Sums of squares for the gap of a qutrit chain with a matrix-product ground state

On an infinite chain with the states |0⟩, |1⟩, |2⟩, Ω has amplitudes ⋯A(s₁)A(s₂)⋯, where
A(0) = [[1,−1], [1,2]]
A(1) = [[1,−2], [2,−1]]
A(2) = [[2,1], [1,1]]
In H = Σhᵢ, each h projects 2 adjacent sites on the kernel of their density matrix in Ω. Bound the bulk gap Δ.

All bounds are rounded outwards (lower ones down, upper ones up). The percentage width comes from the printed bounds, as does the factor after “at least”, which is rounded down.

The entries of A(s₁)A(s₂) give the 2-site states that occur in Ω:
(1,1): −|01⟩ + |02⟩ − |10⟩ − 3|11⟩ + 3|20⟩ + 4|21⟩ + 5|22⟩
(1,2): −3|00⟩ − |01⟩ − 5|10⟩ − |12⟩ − 5|21⟩ + 3|22⟩
(2,1): 3|00⟩ + 5|01⟩ + 4|02⟩ + |10⟩ + 3|12⟩ + 2|20⟩ + 3|21⟩ + 3|22⟩
(2,2): 3|00⟩ − 4|01⟩ + 3|02⟩ − 4|10⟩ − 3|11⟩ + |12⟩ + |20⟩ − 3|21⟩ + 2|22⟩
They span 4 of 9 dimensions. Products of length 2 span all 2×2 matrices and 3 sites have exactly 4 zero-energy states. So on any longer stretch those differ only by their end indices, and Ω is the infinite chain's only one. The range of h is the orthogonal complement, spanned by these vectors:
|01⟩ + |10⟩ − 2|11⟩ − |12⟩ − |21⟩
|00⟩ + |01⟩ − 2|10⟩ − 2|12⟩ + |21⟩ − |22⟩
|00⟩ + |01⟩ − 2|02⟩ − 2|10⟩ − |11⟩ + |12⟩ − 2|20⟩ + |21⟩
2|00⟩ − |01⟩ − |02⟩ + 2|10⟩ + 2|11⟩ − |12⟩ − |20⟩ − |21⟩ + 3|22⟩
2|00⟩ − 4|02⟩ + |11⟩ + 2|12⟩ + 2|20⟩ − |21⟩ + |22⟩

The transfer map E(X) = ΣA(s)XA(s)ᵀ is [[6,−1,−1,6], [5,3,−4,1], [5,−4,3,1], [6,1,1,6]] on X₁₁,X₁₂,X₂₁,X₂₂. From (x − 7)(x − 12)(x² + x + 8) = 0 its top eigenvalue is λ = 12, with left eigenvector L = diag(1, 1) and right R = [[19,9], [9,22]]. The next in modulus is 7, so the correlation length is 1.86.

One site has density matrix [[166,57,97], [57,133,−8], [97,−8,193]]/492. A single mode Σₓe^(ikx)(Oₓ − ⟨O⟩)Ω is orthogonal to Ω, so Δ is at most its energy f/S, where f and S are the Fourier sums over all x of ⟨O₀†HOₓ⟩ and of the connected Cₓ = ⟨O₀†Oₓ⟩. Cₓ and S come from unrounded values:
O | ⟨O⟩ | C₀, C₁, C₂ | f | k | S | Δ ≤
|0⟩⟨0| | 83/246 | 0.224, 0.00964, −0.00905 | 0.274 − 0.000585 cos k | π/2 | 0.243 | 1.13
|0⟩⟨1| | 19/164 | 0.257, 0.0567, 0.0328 | 0.302 + 0.00875 cos k | 0 | 0.519 | 0.599
|0⟩⟨2| | 97/492 | 0.353, 0.0230, 0.00511 | 0.3889 − 0.05989 cos k | 0 | 0.4473 | 0.736
|1⟩⟨0| | 19/164 | 0.324, 0.0567, 0.0328 | 0.374 + 0.00644 cos k | 0 | 0.587 | 0.649
|1⟩⟨1| | 133/492 | 0.197, −0.0106, −0.00335 | 0.245 − 0.0293 cos k | π/2 | 0.204 | 1.21
|1⟩⟨2| | −2/123 | 0.392, 0.0209, 0.0361 | 0.382 − 0.0871 cos k | 0 | 0.607 | 0.486
|2⟩⟨0| | 97/492 | 0.299, 0.0230, 0.00511 | 0.3368 − 0.002692 cos k | 0 | 0.3924 | 0.852
|2⟩⟨1| | −2/123 | 0.270, 0.0209, 0.0361 | 0.276 − 0.0408 cos k | 0 | 0.485 | 0.485
|2⟩⟨2| | 193/492 | 0.238, 0.0680, 38/5043 | 0.2547 + 0.08999 cos k | 0 | 0.3810 | 0.905
Optimizing a plane wave of one tensor B that replaces the A's on 1, 2, 3, 4, 5 sites (8, 24, 72, 216, 648 parameters, 3 s) gives Δ ≤ 0.0958, 0.0928, 0.0927, 0.0927, 0.0927 at k = 0.

Lower bounds. Let εₘ be the least nonzero level of m consecutive terms with open ends. Terms more than 1 apart commute, so their products are ≥ 0, and ‖h‖ ≤ 1. Squaring the block and adding its translates, as Knabe did, then gives Δ ≥ (mεₘ − 1)/(m − 1), which no length below makes positive. More flexibly, a semidefinite program makes Σᵢⱼhᵢhⱼ/(m − |i − j|) − γΣhᵢ/m + Y⊗1 − 1⊗Y ≥ 0 on the block, where Y acts on the excited states of m − 1 terms, within each class of strings that they connect. Over all translates Y cancels and only distant products are missing, so H² ≥ γH and Δ ≥ γ.
m | largest matrix | εₘ ≥ | unknowns in Y | γ | seconds
2 | 27 | 0.3258 | 15 | fails (≈ −0.075) | 0.01
3 | 81 | 0.2505 | 276 | 0.0878 | 0.1
4 | 243 | 0.1994 | 3003 | 0.0914 | 11

What mattered at m = 3. Each version of that inequality is limited by a worst block state (uncertified), whose products at distance 0, 1, … add up to about the best γ, in units of its energy. With Y = 0 it has 22, 51, 27% of its energy on successive terms, whereas Y forces equal shares.
version | products by distance | γ
Y = 0 | 1.000, −1.129, 0.028 | none
no products beyond distance 1 | 1.0000, −0.9877 | 0.0123
full | 1.0000, −0.9418, 0.0297 | 0.0878

So 0.0914 ≤ Δ ≤ 0.0927, a width of 1.4% of the upper bound. The level ε₄ exceeds Δ by a factor of at least 2.1. A ring of 9 sites has gap 0.0928 (uncertified), but these bounds are for the infinite chain.